Landau levels with both Rashba and Dresselhaus coupling

An electron in the continuum plane has H = ½π² + 0.2(σ_xπ_y − σ_yπ_x) + 0.1(σ_xπ_x − σ_yπ_y) − 0.05σ_z, with π = p + 0.25(−y, x) for a field B = 0.5, Pauli matrices σ and ħ = m = e = 1. With n the Landau index, the parity (−1)ⁿσ_z is conserved. Enclose E, the lowest Landau level of parity +1.

Bounds, including intermediate ones, are rounded outwards (lower ones down, upper ones up). Relative gaps and percentages come from the printed numbers.

The state (n, σ_z) has energy ½(n + ½) − 0.05σ_z. The Rashba term joins (n, ↑) to (n + 1, ↓), with the squared element 2·0.5·0.2²(n + 1) = 0.04(n + 1). The Dresselhaus term joins (n, ↓) to (n + 1, ↑), with 0.01(n + 1). The sector is a chain with energies aᵢ and bonds bᵢ from i to i + 1:
i | n, spin | aᵢ | bᵢ²
0 | 0, ↑ | 0.2 | 0.04
1 | 1, ↓ | 0.8 | 0.02
2 | 2, ↑ | 1.2 | 0.12
3 | 3, ↓ | 1.8 | 0.04
4 | 4, ↑ | 2.2 | 0.2
5 | 5, ↓ | 2.8 | 0.06
6 | 6, ↑ | 3.2 | 0.28
7 | 7, ↓ | 3.8 | 0.08

Completing the square on the lowering operator leaves 0.25 − 0.05 − 0.08 = 0.12 for ↑ and 0.25 + 0.05 − 0.02 = 0.28 for ↓, so H ≥ 0.12.

Cutting the chain gives upper bounds. For lower bounds, Cauchy–Schwarz trades each bond b of the tail for shifts −w and −b²/w of its two sites. If the tail then stays above ε, there are at most as many levels below ε as negative pivots dᵢ = aᵢ − ε − bᵢ²/dᵢ₊₁.

Keep 3 sites, with w alternating between 0.08 and 0.021 from b₂ on. Site 3 becomes 1.8 − 0.021 − 0.12/0.08 ≥ 0.27900, and site 4 becomes 2.2 − 0.08 − 0.04/0.021 ≥ 0.21523. Every two sites these rise by 0 and 0.048. At ε = 0.13768:
  d₂ = 1.06232 − 0.08 ≈ 0.9823
  d₁ = 0.66232 − 0.02/0.9823 ≈ 0.64196
  d₀ = 0.06232 − 0.04/0.64196 ≈ 0.000011
With no negative pivots, E ≥ 0.13768. The plain cut at ε = 0.13783 has
  d₂ = 1.06217
  d₁ = 0.66217 − 0.02/1.06217 ≈ 0.6433406
  d₀ = 0.06217 − 0.04/0.6433406 ≈ −0.0000055
With one negative pivot, E ≤ 0.13783.

Keep 6 sites, with w alternating between 0.021 and 0.08 from b₅ on. Site 6 becomes 3.2 − 0.08 − 0.06/0.021 ≥ 0.26285714285, and site 7 becomes 3.8 − 0.021 − 0.28/0.08 ≥ 0.27900000000. Every two sites these rise by 0.048 and 0. At ε = 0.13770243590:
  d₅ = 2.6622975641 − 0.021 ≈ 2.64129756
  d₄ = 2.0622975641 − 0.2/2.64129756 ≈ 1.986577205
  d₃ = 1.6622975641 − 0.04/1.986577205 ≈ 1.6421624292
  d₂ = 1.0622975641 − 0.12/1.6421624292 ≈ 0.98922318494
  d₁ = 0.6622975641 − 0.02/0.98922318494 ≈ 0.642079679699
  d₀ = 0.0622975641 − 0.04/0.642079679699 ≈ 0.0000000000052
With no negative pivots, E ≥ 0.13770243590. The plain cut at ε = 0.13770243640 has
  d₅ = 2.6622975636
  d₄ = 2.0622975636 − 0.2/2.6622976 ≈ 1.98717448
  d₃ = 1.6622975636 − 0.04/1.98717448 ≈ 1.6421684806
  d₂ = 1.0622975636 − 0.12/1.6421684806 ≈ 0.98922345372
  d₁ = 0.6622975636 − 0.02/0.98922345372 ≈ 0.642079684692
  d₀ = 0.0622975636 − 0.04/0.642079684692 ≈ −0.000000000010
With one negative pivot, E ≤ 0.13770243640.

In exact arithmetic, with gaps relative to the cyclotron energy 0.5:
sites | first w | lower | upper | relative gap | seconds
1 | 0.08 | 0.119 | 0.201 | 0.16 | 0.03
2 | 0.021 | 0.1376 | 0.1395 | 0.0038 | 0.03
3 | 0.08 | 0.13768 | 0.13783 | 3.0e-4 | 0.03
4 | 0.021 | 0.1377023 | 0.1377041 | 3.6e-6 | 0.04
5 | 0.08 | 0.137702432 | 0.137702496 | 1.3e-7 | 0.03
6 | 0.021 | 0.13770243590 | 0.13770243640 | 1.0e-9 | 0.04

The eigenstate's weights on sites 0 to 5 are about 0.9098, 0.0883, 0.0018, 8.0e-5, 8.1e-7 and 2.3e-8 (uncertified). They give ⟨σ_z⟩ ≈ 0.823. Second-order perturbation theory from site 0 gives 0.2 − 0.04/0.6 ≈ 0.13333, which is below the best lower bound by 0.87% of 0.5.

The first three levels of each parity:
parity | level | lower | upper
+1 | 1 | 0.13770 | 0.13771
+1 | 2 | 0.79590 | 0.79591
+1 | 3 | 1.09765 | 1.09766
−1 | 1 | 0.27135 | 0.27136
−1 | 2 | 0.61078 | 0.61079
−1 | 3 | 1.30375 | 1.30376
The ground level has parity +1, and the first gap lies between 0.13364 and 0.13366, against 0.1 without spin–orbit coupling.